A particle in a polyiamond of 32 triangles

·· ·· ·· ▲A ·· ▲B ·· ·· ··
·· ·· ▲C ▼D ▲E ▼F ▲G ·· ··
▼H ▲I ▼J ▲K ▼L ▲M ▼N ▲O ▼P
▲Q ▼R ▲S ▼T ▲U ▼V ▲W ▼X ··
·· ▲Y ▼Z ▲a ▼b ▲c ▼d ▲e ··
·· ▼f ·· ·· ·· ·· ·· ·· ··

These equilateral triangles of side 1 are joined along their common edges. Bound the lowest eigenvalue λ₁ of the continuum −∇² with hard walls. Where is the particle?

Bounds are rounded outwards (lower ones down, upper ones up), and the tabulated levels μ are rounded down. Gaps come from the printed bounds.

The area is 8√3, so Faber–Krahn gives λ₁ ≥ 1.311. Along the three lattice directions, chord lengths ℓ are at most (5, 5, 5) in L; (5, 5, 4) in K and M; (5, 4, 4) in J, T and V. Each chord costs at least π²/ℓ², |∇ψ|² is 2/3 of the three squared derivatives' sum, and no triangle, listed or not, has a smaller Σ1/ℓ² than the first, so λ₁ ≥ (2π²/3)(1/25 + 1/25 + 1/25) ≥ 0.7895.

Crouzeix–Raviart functions are linear on each triangle and match only at edge midpoints. Their lowest level μ obeys μu = 16u − 4s, where s sums u over the other edges of an edge's two triangles. By Collatz–Wielandt, the largest s/u for any positive u on the 38 inner edges bounds μ from below:

edge | u | s | s/u ≤
AD | 23 | 33 + 51 = 84 | 3.653
BF | 23 | 51 + 32 = 83 | 3.609
CD | 33 | 23 + 46 + 51 = 120 | 3.637
CJ | 46 | 33 + 55 + 80 = 168 | 3.653
DE | 51 | 23 + 33 + 51 + 79 = 186 | 3.648
EF | 51 | 23 + 51 + 79 + 32 = 185 | 3.628
EL | 79 | 51 + 51 + 95 + 92 = 289 | 3.659
FG | 32 | 23 + 51 + 41 = 115 | 3.594
GN | 41 | 32 + 73 + 45 = 150 | 3.659
HI | 28 | 55 + 47 = 102 | 3.643
IJ | 55 | 46 + 28 + 47 + 80 = 201 | 3.655
IR | 47 | 28 + 55 + 29 + 59 = 171 | 3.639
JK | 80 | 46 + 55 + 95 + 96 = 292 | 3.650
KL | 95 | 79 + 80 + 96 + 92 = 347 | 3.653
KT | 96 | 80 + 95 + 83 + 93 = 351 | 3.657
LM | 92 | 79 + 95 + 73 + 89 = 336 | 3.653
MN | 73 | 41 + 92 + 89 + 45 = 267 | 3.658
MV | 89 | 92 + 73 + 89 + 72 = 326 | 3.663
NO | 45 | 41 + 73 + 21 + 29 = 164 | 3.645
OP | 21 | 45 + 29 = 74 | 3.524
OX | 29 | 45 + 21 + 40 = 106 | 3.656
QR | 29 | 47 + 59 = 106 | 3.656
RS | 59 | 47 + 29 + 83 + 56 = 215 | 3.645
ST | 83 | 96 + 59 + 56 + 93 = 304 | 3.663
SZ | 56 | 59 + 83 + 27 + 34 = 203 | 3.625
TU | 93 | 96 + 83 + 89 + 71 = 339 | 3.646
UV | 89 | 89 + 93 + 71 + 72 = 325 | 3.652
Ub | 71 | 93 + 89 + 40 + 38 = 260 | 3.662
VW | 72 | 89 + 89 + 40 + 44 = 262 | 3.639
WX | 40 | 29 + 72 + 44 = 145 | 3.625
Wd | 44 | 72 + 40 + 28 + 20 = 160 | 3.637
YZ | 27 | 56 + 8 + 34 = 98 | 3.630
Yf | 8 | 27 | 3.375
Za | 34 | 56 + 27 + 40 = 123 | 3.618
ab | 40 | 71 + 34 + 38 = 143 | 3.575
bc | 38 | 71 + 40 + 28 = 139 | 3.658
cd | 28 | 44 + 38 + 20 = 102 | 3.643
de | 20 | 44 + 28 = 72 | 3.600

So μ ≥ 16 − 4×326/89 = 120/89, from MV. Liu's bound 1/λ₁ ≤ 1/μ + (0.1893h)² allows for what such functions miss on triangles of side h. With h = 1 it gives λ₁ ≥ 1.286. From above, take a continuous piecewise linear ψ with these values on the lattice with h = 1/2, where dots lie on the wall:

                 ·       ·
               ·   ·   ·   ·
             ·   2   ·   2   ·
           ·   5   7   7   5   ·
 ·   ·   ·   7  11  13  11   7   ·   ·   ·
   ·   2   7  13  16  16  13   7   2   ·
     ·   6  12  16  18  16  11   5   ·
   ·   2   7  13  16  16  13   7   ·
 ·   ·   ·   7  11  13  11   7   ·
       ·   2   5   7   7   5   2   ·
     ·   0   ·   ·   ·   ·   ·   ·   ·
       ·   ·
         ·

With Σψ² = 4400 and Σψψ′ = 11851 over neighbouring pairs, λ₁ ≤ 32(13200 − 11851)/(13200 + 11851) ≤ 1.724. On finer meshes, the same two methods give:

h | edges | μ | lower | upper | gap/upper | time
1/2 | 172 | 1.533 | 1.512 | 1.712 | 12% | 20 ms
1/4 | 728 | 1.5797 | 1.574 | 1.643 | 4.2% | 30 ms
1/8 | 2992 | 1.5967 | 1.595 | 1.621 | 1.6% | 60 ms
1/16 | 12128 | 1.6033 | 1.6029 | 1.6123 | 0.58% | 0.9 s (also bounding λ₂ to λ₅)

Given λ₂ ≥ 3.93 from the last mesh, Lehmann–Goerisch with 2809 quartic functions narrows this to 1.607569 ≤ λ₁ ≤ 1.607603.

From the largest down, the probabilities in the best trial state, and in brackets those of the Crouzeix–Raviart eigenvector at h = 1 (both uncertified), are K 10.5% (10.0%), T 10.5% (10.0%), L 10.3% (9.6%), M 9.9% (8.8%), U 9.8% (8.7%), V 9.7% (8.4%), S 4.4% (5.4%), E 4.2% (4.6%), J 4.2% (4.7%), N 3.7% (3.6%), W 3.6% (3.4%), b 3.5% (3.2%) and the other 20 together 15.7% (19.6%).